Weighted cluster bounds for the t–J model on the lonsdaleite lattice at n = 1/4

Spin-½ electrons move on an infinite three-dimensional lattice with sites A, B, C and D in each cell, and the operators c are projected so that no site is doubly occupied. Each cell's bonds, with the far end's cell offset in brackets, are of two types:
  α: A–B, C–D
  β: B–C, C–B(1,0,0), C–B(0,1,0), D–A(0,0,1), D–A(1,0,1), D–A(0,1,1)
Each site has four bonds.

  H = Σ_bonds [−t T_ij + J(S_i·S_j − (1/4) n_i n_j)],

with T_ij = Σ_σ (c†_iσ c_jσ + h.c.), n_i = n_i↑ + n_i↓ and S_i the spin at i. Here t = 1 and J = 0.5. There are n = 1/4 electrons per site, or 1 per cell, and e is the ground-state energy per site. How well do clusters of 2 to 10 sites bound e from below?

Bounds are rounded outwards (lower ones down, upper ones up), and a tiny safety margin can shift even round values. Unless stated otherwise, gaps and percentages come from the printed numbers.

Single bonds. Sharing each site's terms equally among its bonds writes H − μ Σ n_i, with μ = −4, as a sum of two-site operators h.
  α, 2 per cell: h = −T_12 + 0.5 S_1·S_2 − 0.125 n_1 n_2 + (n_1 + n_2). With N = 0 to 2 electrons the lowest levels are 0, 0 and 1.5.
  β, 6 per cell: the same h as α.
A cell has ⟨Σ n_i⟩ = 1, so e ≥ [2 × (0) + 6 × (0) − 4]/4 = −1.0000.

Upper bounds come from trial states. Uncorrelated sites, filled at random, have energy −1/64. A Fermi sea with one fixed spin direction on each site (a net spin of 0.12 per site) gives e ≤ −0.6264. Separate rods holding 3/4 of the bonds, in matrix-product states of bond dimension 50, give e ≤ −0.5741. A gap is the distance from a lower bound to −0.6264, relative to the energy −1/64 + 0.6264 ≈ 0.6108 gained over the uncorrelated sites.

Anderson's clusters. Averaging a ground state over the lattice's symmetries keeps its energy and gives equivalent terms equal means. All sites are equivalent. So if a cluster operator h has the same total coefficient, for each type of term, as one cell of H − μ Σ n_i, then 4e − μ = ⟨h⟩, which is at least the lowest level λ of h over all sectors of particle number and Sᶻ. Each bound has its own best μ, and a cluster's means refer to a mixture of the lowest states of h with the right density. The table gives the lower bound on e when each total is shared equally, and when the shares are optimized. Sites are named by position, so B100 is site B of cell (1,0,0).
row | sites | shape | bonds | largest sector | equal weights | optimized | gap | seconds
(a) | A000 B000 C000 | path | 1α 1β | 6 | −1.1859 | −1.0001 | 61% | <0.1
(b) | B000 C000 D000 A001 | path | 1α 2β | 12 | −1.0406 | −1.0001 | 61% | <0.1
(c) | B000 C000 D000 B010 | star | 1α 2β | 12 | −1.1727 | −1.0001 | 61% | <0.1
(d) | B000 C000 D000 B010 B100 | star | 1α 3β | 30 | −1.0891 | −0.9339 | 50% | <0.1
(e) | C000 D000 B010 C010 D010 A011 | 6-ring | 2α 4β | 90 | −0.9350 | −0.9289 | 50% | <0.1
(f) | A000 B000 C000 D000 B010 B100 | tree | 2α 3β | 90 | −1.0948 | −0.9170 | 48% | 0.1
(g) | C010 D010 C100 D100 B110 C110 A111 | 6-ring, one dangling site | 2α 5β | 210 | −0.9603 | −0.9199 | 48% | 0.2
(h) | B000 C000 D000 A001 B010 A011 B100 | tree | 1α 5β | 210 | −1.0800 | −0.9090 | 46% | 0.2
(i) | C010 D010 C100 D100 B110 C110 D110 A111 | three 6-rings | 3α 6β | 560 | −0.9617 | −0.9192 | 48% | 0.3
(j) | B000 C000 D000 A001 B010 A011 B100 A101 | tree | 1α 6β | 560 | −1.1070 | −0.9061 | 46% | 0.3
(k) | C000 D000 A001 B001 C001 A011 B011 A101 B101 | three 6-rings, one dangling site | 4α 6β | 1680 | −0.9839 | −0.8875 | 43% | 0.9
(l) | B010 C010 D010 B020 C100 A110 B110 C110 A111 | tree | 2α 6β | 1680 | −1.0398 | −0.8798 | 41% | 1
(m) | C000 D000 B010 C010 D010 A011 B100 C100 D100 A101 | two 6-rings | 3α 8β | 4200 | −0.8956 | −0.8783 | 41% | 3
(n) | B010 C010 D010 A011 B020 A021 C100 B110 C110 A111 | tree | 1α 8β | 4200 | −1.0785 | −0.8660 | 39% | 4
With equal weights (d), (f), (g), (h), (i), (j), (k), (l) and (n) each lose to some smaller cluster. Optimized, (k) with 9 sites beats every equal-weight row. At equal size, optimized (f) beats (e), (h) beats (g), (j) beats (i), (l) beats (k) and (n) beats (m) despite having fewer bonds.

Number the sites as listed, from 1. Row (d) has bonds α 23, β 12 24 25. Its optimized weights, at μ = −2.61, round to
  h = −2 T_23 − 6(T_12 + T_24 + T_25)/3 + S_2·S_3 + 3(S_1·S_2 + S_2·S_4 + S_2·S_5)/3 − 0.25 n_2 n_3 − 0.75(n_1 n_2 + n_2 n_4 + n_2 n_5)/3 + 3.2(n_1 + n_4 + n_5)/3 + 6.17 n_2 + 1.07 n_3.
With 0, 1, 2, … electrons the lowest levels are about 0.00, −1.126, −1.125, 0.29, 1.68, 7.94. The proved minimum gives e ≥ [−1.1257 − 2.61]/4 ≥ −0.9340. A separate certificate, not shown, has less rounded coefficients, and its own minimum over all particle numbers gives −0.9339.

Row (e) has bonds α 12 45, β 13 26 34 56. Its optimized weights, at μ = −3.15, round to
  h = −2(T_12 + T_45)/2 − 6(T_13 + T_26 + T_34 + T_56)/4 + (S_1·S_2 + S_4·S_5)/2 + 3(S_1·S_3 + S_2·S_6 + S_3·S_4 + S_5·S_6)/4 − 0.25(n_1 n_2 + n_4 n_5)/2 − 0.75(n_1 n_3 + n_2 n_6 + n_3 n_4 + n_5 n_6)/4 + 7.68(n_1 + n_2 + n_4 + n_5)/4 + 4.92(n_3 + n_6)/2.
The levels are about 0.00, −0.567, −0.564, 0.87, 2.82, 6.08, 9.72. The proved minimum gives e ≥ [−0.5668 − 3.15]/4 = −0.9292. A separate certificate with less rounded coefficients gives −0.9289.

Row (f) has bonds α 12 34, β 23 35 36. Its optimized weights, at μ = −2.86, round to
  h = −1.13 T_12 − 0.87 T_34 − 3.63 T_23 − 2.37(T_35 + T_36)/2 + 0.82 S_1·S_2 + 0.18 S_3·S_4 + 2.49 S_2·S_3 + 0.51(S_3·S_5 + S_3·S_6)/2 − 0.55 n_1 n_2 + 0.3 n_3 n_4 − 2.24 n_2 n_3 + 1.49(n_3 n_5 + n_3 n_6)/2 + 0.82 n_1 + 3.87 n_2 + 5.3 n_3 + 0.37 n_4 + 1.08(n_5 + n_6)/2.
The levels are about 0.00, −0.808, −0.807, −0.19, 0.65, 2.41, 8.43. The proved minimum gives e ≥ [−0.8085 − 2.86]/4 ≥ −0.9172. A separate certificate with less rounded coefficients gives −0.9170.

Row (k) has bonds α 12 34 67 89, β 23 26 28 45 57 59. In its certificate, at μ = −2.09, h is the sum over rows of the coefficient times the average of the operators.
operators | equal share | mean at equal shares (uncertified) | optimized coefficient, rounded
T_ij on α bonds, total −2:
  T_12 | 1/4 | 0.27 | −0.59
  T_34, T_67, T_89 | 3/4 | 0.26 | −1.41
T_ij on β bonds, total −6:
  T_23, T_26, T_28 | 1/2 | 0.55 | −4.37
  T_45, T_57, T_59 | 1/2 | 0.56 | −1.63
S_i·S_j on α bonds, total 1:
  S_1·S_2 | 1/4 | −0.004 | 0.51
  S_3·S_4, S_6·S_7, S_8·S_9 | 3/4 | −0.01 | 0.49
n_i n_j on α bonds, total −0.25:
  n_1 n_2 | 1/4 | 0.01 | 0.25
  n_3 n_4, n_6 n_7, n_8 n_9 | 3/4 | 0.03 | −0.5
S_i·S_j on β bonds, total 3:
  S_2·S_3, S_2·S_6, S_2·S_8 | 1/2 | −0.02 | 2.19
  S_4·S_5, S_5·S_7, S_5·S_9 | 1/2 | −0.02 | 0.81
n_i n_j on β bonds, total −0.75:
  n_2 n_3, n_2 n_6, n_2 n_8 | 1/2 | 0.03 | −0.38
  n_4 n_5, n_5 n_7, n_5 n_9 | 1/2 | 0.03 | −0.37
n_i, total 8.36:
  n_1 | 1/9 | 0.05 | 0.07
  n_2 | 1/9 | 0.46 | 3.44
  n_3, n_6, n_8 | 1/3 | 0.21 | 2.82
  n_4, n_7, n_9 | 1/3 | 0.22 | 1.06
  n_5 | 1/9 | 0.46 | 0.97
The levels are about 0.00, −0.92, −1.461, −1.457, −1.28, −1.07, −0.38, 0.59, 1.89, 5.82. The proved minimum gives e ≥ [−1.4609 − 2.09]/4 ≥ −0.8878. A separate certificate with less rounded coefficients gives −0.8875. Equal weights let ⟨n_5⟩ exceed ⟨n_1⟩ by 0.41, and the optimum brings both to about 0.25.

Reweighting (k) gains 0.0964, or 27% of its gap at equal weights. By the unrounded bounds of separate runs, reweighting only n_i gives 97% of that gain, only n_i n_j gives 3%, only S_i·S_j gives 1% and only T_ij gives under 1%. Reweighting all but n_i gives 4%, all but n_i n_j gives over 99%, all but S_i·S_j gives over 99% and all but T_ij gives 99%.

The gap 0.2611 of (k) splits among the terms of H by the difference of their uncertified means:
term | coefficient per site | mean in the bound | in the best trial state | part of the gap
T_ij on α bonds | −0.5 | 0.3726 | 0.3137 | 0.029
T_ij on β bonds | −1.5 | 0.4534 | 0.3131 | 0.210
S_i·S_j on α bonds | 0.25 | −0.0177 | 0.0095 | 0.007
n_i n_j on α bonds | −0.0625 | 0.0375 | 0.0379 | −0.00003
S_i·S_j on β bonds | 0.75 | −0.0142 | 0.0095 | 0.018
n_i n_j on β bonds | −0.1875 | 0.0197 | 0.0380 | −0.003

Result: −0.8660 ≤ e ≤ −0.6264, a gap of 39%. The lower bound comes from row (n), by a separate certificate that is not shown.